Weighted cluster bounds for the ionic t–V model on the chain of linked triangles at n = 7/9

Spinless fermions move on an infinite one-dimensional lattice with sites A, B and C in each cell. Each cell's bonds, with the far end's cell offset in brackets, are of three types:
  α (in triangles): A–B, B–C
  β (in triangles): A–C
  γ (links): C–A(1)
Coordination numbers are 3 for A and C, and 2 for B.

  H = Σ_bonds [−t T_ij + V n_i n_j] + Σ_sites ε n_i,

with T_ij = c†_i c_j + h.c. and n_i = c†_i c_i. Here t = 1 and V = 2; ε = −0.5 on A and C; ε = 0.5 on B. There are n = 7/9 fermions per site, or 7/3 per cell, and e is the ground-state energy per site. How well do clusters of 2 to 14 sites bound e from below?

Bounds are rounded outwards (lower ones down, upper ones up), and levels are rounded down unless marked “about”; a tiny safety margin can shift even round values. Unless stated otherwise, gaps and percentages come from the printed numbers.

Single bonds. Sharing each site's terms equally among its bonds writes H − μ Σ n_i, with μ = 8, as a sum of two-site operators h.
  α, 2 per cell (1 = A, 2 = B): h = −T_12 + 2 n_1 n_2 − (17/6) n_1 − 3.75 n_2. With N = 0 to 2 fermions the lowest levels are 0, −79/24 − (1/24)√697 ≥ −4.3917 and −55/12.
  β, 1 per cell (1 = A, 2 = C): h = −T_12 + 2 n_1 n_2 − (17/6)(n_1 + n_2). The levels are 0, −23/6 and −11/3.
  γ, 1 per cell (1 = C, 2 = A): the same h as β.
A cell has ⟨Σ n_i⟩ = 7/3, so e ≥ [2 × (−4.5834) − 3.8334 − 3.8334 + 8 × 7/3]/3 ≥ 0.6110.

Upper bounds come from trial states. Uncorrelated sites, filled at random so as to minimize just the on-site terms, have energy 1.5. A Hartree–Fock state in a tripled cell (densities that differ by up to 0.26 on equivalent sites) gives e ≤ 0.93668. Matrix-product states of bond dimension 16, 40 and 100 give e ≤ 0.92401, 0.92395 and 0.92394. A gap is the distance from a lower bound to 0.92394, relative to the energy 1.5 − 0.92394 = 0.57606 gained over the uncorrelated sites.

Anderson's clusters. Averaging a ground state over the lattice's symmetries keeps its energy and gives equivalent terms equal means. The equivalent sites are A ~ C. So if a cluster operator h has the same total coefficient, for each type of term, as one cell of H − μ Σ n_i, then 3e − (7/3)μ = ⟨h⟩, which is at least the lowest level λ of h over all sectors of particle number. Each bound has its own best μ, and a cluster's means refer to a mixture of the lowest states of h with the right density. Several clusters (I, II, …) may share h, and then their λ add. In equal sharing, each of them counts once for every symmetric copy that it has per cell. The table gives the lower bound on e when each total is shared equally, and when the shares are optimized. Sites are named by position, so B1 is site B of cell 1.
row | sites | shape | bonds | largest sector | equal weights | optimized | gap | seconds
(a) | A0 B0 C0; B0 C0 A1 | triangle; path | 2α 1β; 1α 1γ | 3 | 0.47456 | 0.83333 | 16% | <0.1
(b) | A0 B0 C0 A1 | triangle, one dangling site | 2α 1β 1γ | 6 | 0.38688 | 0.83333 | 16% | <0.1
(c) | A0 B0 C0 A1 B1 | triangle, two dangling sites | 3α 1β 1γ | 10 | 0.56074 | 0.83333 | 16% | <0.1
(d) | C0 A1 B1 C1 A2 | triangle, two dangling sites | 2α 1β 2γ | 10 | 0.27367 | 0.89259 | 5.4% | <0.1
(e) | A0 B0 C0 A1 B1 C1 | two triangles | 4α 2β 1γ | 20 | 0.61849 | 0.88817 | 6.2% | <0.1
(f) | A0 B0 C0 A1 B1 C1 A2 | two triangles, one dangling site | 4α 2β 2γ | 35 | 0.68002 | 0.90412 | 3.4% | 0.1
(g) | A0 B0 C0 A1 B1 C1 A2 B2 | two triangles, two dangling sites | 5α 2β 2γ | 70 | 0.75774 | 0.90412 | 3.4% | 0.1
(h) | C0 A1 B1 C1 A2 B2 C2 A3 | two triangles, two dangling sites | 4α 2β 3γ | 70 | 0.50302 | 0.90438 | 3.4% | <0.1
(i) | A0 B0 C0 A1 B1 C1 A2 B2 C2 | three triangles | 6α 3β 2γ | 126 | 0.67704 | 0.90650 | 3.0% | 0.2
(j) | A0 B0 C0 A1 B1 C1 A2 B2 C2 A3 | three triangles, one dangling site | 6α 3β 3γ | 252 | 0.74627 | 0.91247 | 2.0% | 0.4
(k) | A0 B0 C0 A1 B1 C1 A2 B2 C2 A3 B3 C3 | four triangles | 8α 4β 3γ | 924 | 0.77321 | 0.91525 | 1.5% | 0.7
(l) | A0 B0 C0 A1 B1 C1 A2 B2 C2 A3 B3 C3 A4 B4 | four triangles, two dangling sites | 9α 4β 4γ | 3432 | 0.81968 | 0.91591 | 1.4% | 14
(m) | C0 A1 B1 C1 A2 B2 C2 A3 B3 C3 A4 B4 C4 A5 | four triangles, two dangling sites | 8α 4β 5γ | 3432 | 0.73087 | 0.91815 | 1.0% | 4
With equal weights (b), (d), (h), (i), (j) and (m) each lose to some smaller cluster. Optimized, (a) with 3 sites beats every equal-weight row.

Number the sites as listed, from 1. Row (a) has bonds α 12 23, β 13 in I and α 12, γ 23 in II. Its optimized weights, at μ = 7.5, round to
  h on I = −2(T_12 + T_23)/2 − T_13 + 1.67(n_1 n_2 + n_2 n_3)/2 + 2 n_1 n_3 − 7.67(n_1 + n_3)/2 − 2.67 n_2.
  h on II = −T_23 + 2.33 n_1 n_2 + 2 n_2 n_3 − 5.33 n_2 − 3 n_3 − 4.33 n_1.
With 0, 1, 2, … fermions the lowest levels are about 0.00, −5.53, −6.670, −6.670 on I; 0.00, −5.70, −8.330, −8.330 on II. The proved minima give e ≥ [−6.67001 − 8.33001 + 7.5 × 7/3]/3 ≥ 0.83332. Keeping more decimals of the minima gives 0.83333.

Row (d) has bonds α 23 34, β 24, γ 12 45. Its optimized weights, at μ = 6.21, round to
  h = −2(T_23 + T_34)/2 − T_24 − (T_12 + T_45)/2 + 4(n_2 n_3 + n_3 n_4)/2 + 2 n_2 n_4 + 2(n_1 n_2 + n_4 n_5)/2 − 2.1(n_1 + n_5)/2 − 11.32(n_2 + n_4)/2 − 5.71 n_3.
The levels are about 0.00, −7.70, −10.51, −11.813, −11.812, −11.13. The proved minimum gives e ≥ [−11.81341 + 6.21 × 7/3]/3 ≥ 0.89219. A separate certificate, not shown, has less rounded coefficients, and its own minimum over all particle numbers gives 0.89259.

Row (i) has bonds α 12 23 45 56 78 89, β 13 46 79, γ 34 67. In its certificate, at μ = 6.29, h is the sum over rows of the coefficient times the average of the operators.
operators | equal share | mean at equal shares (uncertified) | optimized coefficient, rounded
T_ij on α bonds, total −2:
  T_12, T_89 | 1/3 | −0.05 | −0.74
  T_23, T_78 | 1/3 | 0.28 | −0.81
  T_45, T_56 | 1/3 | 0.14 | −0.45
T_ij on β bonds, total −1:
  T_13, T_79 | 2/3 | 0.20 | −0.4
  T_46 | 1/3 | 0.16 | −0.6
n_i n_j on α bonds, total 4:
  n_1 n_2, n_8 n_9 | 1/3 | 0.95 | 0.35
  n_2 n_3, n_7 n_8 | 1/3 | 0.39 | 1.54
  n_4 n_5, n_5 n_6 | 1/3 | 0.62 | 2.11
n_i n_j on β bonds, total 2:
  n_1 n_3, n_7 n_9 | 2/3 | 0.40 | 0.83
  n_4 n_6 | 1/3 | 0.38 | 1.17
n_i on A and C, total −13.58:
  n_1, n_9 | 1/3 | 0.98 | −1.4
  n_3, n_7 | 1/3 | 0.42 | −4.97
  n_4, n_6 | 1/3 | 0.65 | −7.21
n_i on B, total −5.79:
  n_2, n_8 | 2/3 | 0.97 | −3.39
  n_5 | 1/3 | 0.97 | −2.4
The terms that leave no choice add −(T_34 + T_67)/2 + 2(n_3 n_4 + n_6 n_7)/2.
The levels are about 0.00, −4.39, −7.21, −9.30, −10.72, −11.55, −11.940, −11.957, −11.934, −11.37. The proved minimum gives e ≥ [−11.95729 + 6.29 × 7/3]/3 ≥ 0.90645. A separate certificate with less rounded coefficients gives 0.90650. Equal weights let ⟨n_1 n_2⟩ exceed ⟨n_2 n_3⟩ by 0.56, and the optimum brings both to about 0.66.

Reweighting (i) gains 0.22946, or 93% of its gap at equal weights. By the unrounded bounds of separate runs, reweighting only n_i n_j gives 94% of that gain, only n_i gives 94% and only T_ij gives 18%. Reweighting all but n_i n_j gives over 99%, all but n_i gives 98% and all but T_ij gives 97%.

The gap 0.01744 of (i) splits among the terms of H by the difference of their uncertified means:
term | coefficient per site | mean in the bound | in the best trial state | part of the gap
T_ij on α bonds | −2/3 | 0.03955 | 0.06293 | −0.0156
T_ij on β bonds | −1/3 | 0.52614 | 0.46925 | 0.0190
T_ij on γ bonds | −1/3 | 0.56978 | 0.54888 | 0.0070
n_i n_j on α bonds | 4/3 | 0.66175 | 0.65713 | −0.0062
n_i n_j on β bonds | 2/3 | 0.36038 | 0.37498 | 0.0097
n_i n_j on γ bonds | 2/3 | 0.35283 | 0.36353 | 0.0071
n_i on A and C | −1/3 | 0.67279 | 0.67820 | −0.0018
n_i on B | 1/6 | 0.98776 | 0.97694 | −0.0018

Result: 0.91815 ≤ e ≤ 0.92394, a gap of 1.0%. The lower bound comes from row (m), by a separate certificate that is not shown. The best mean-field energy found, 0.93668, is too high by 0.01274 to 0.01853.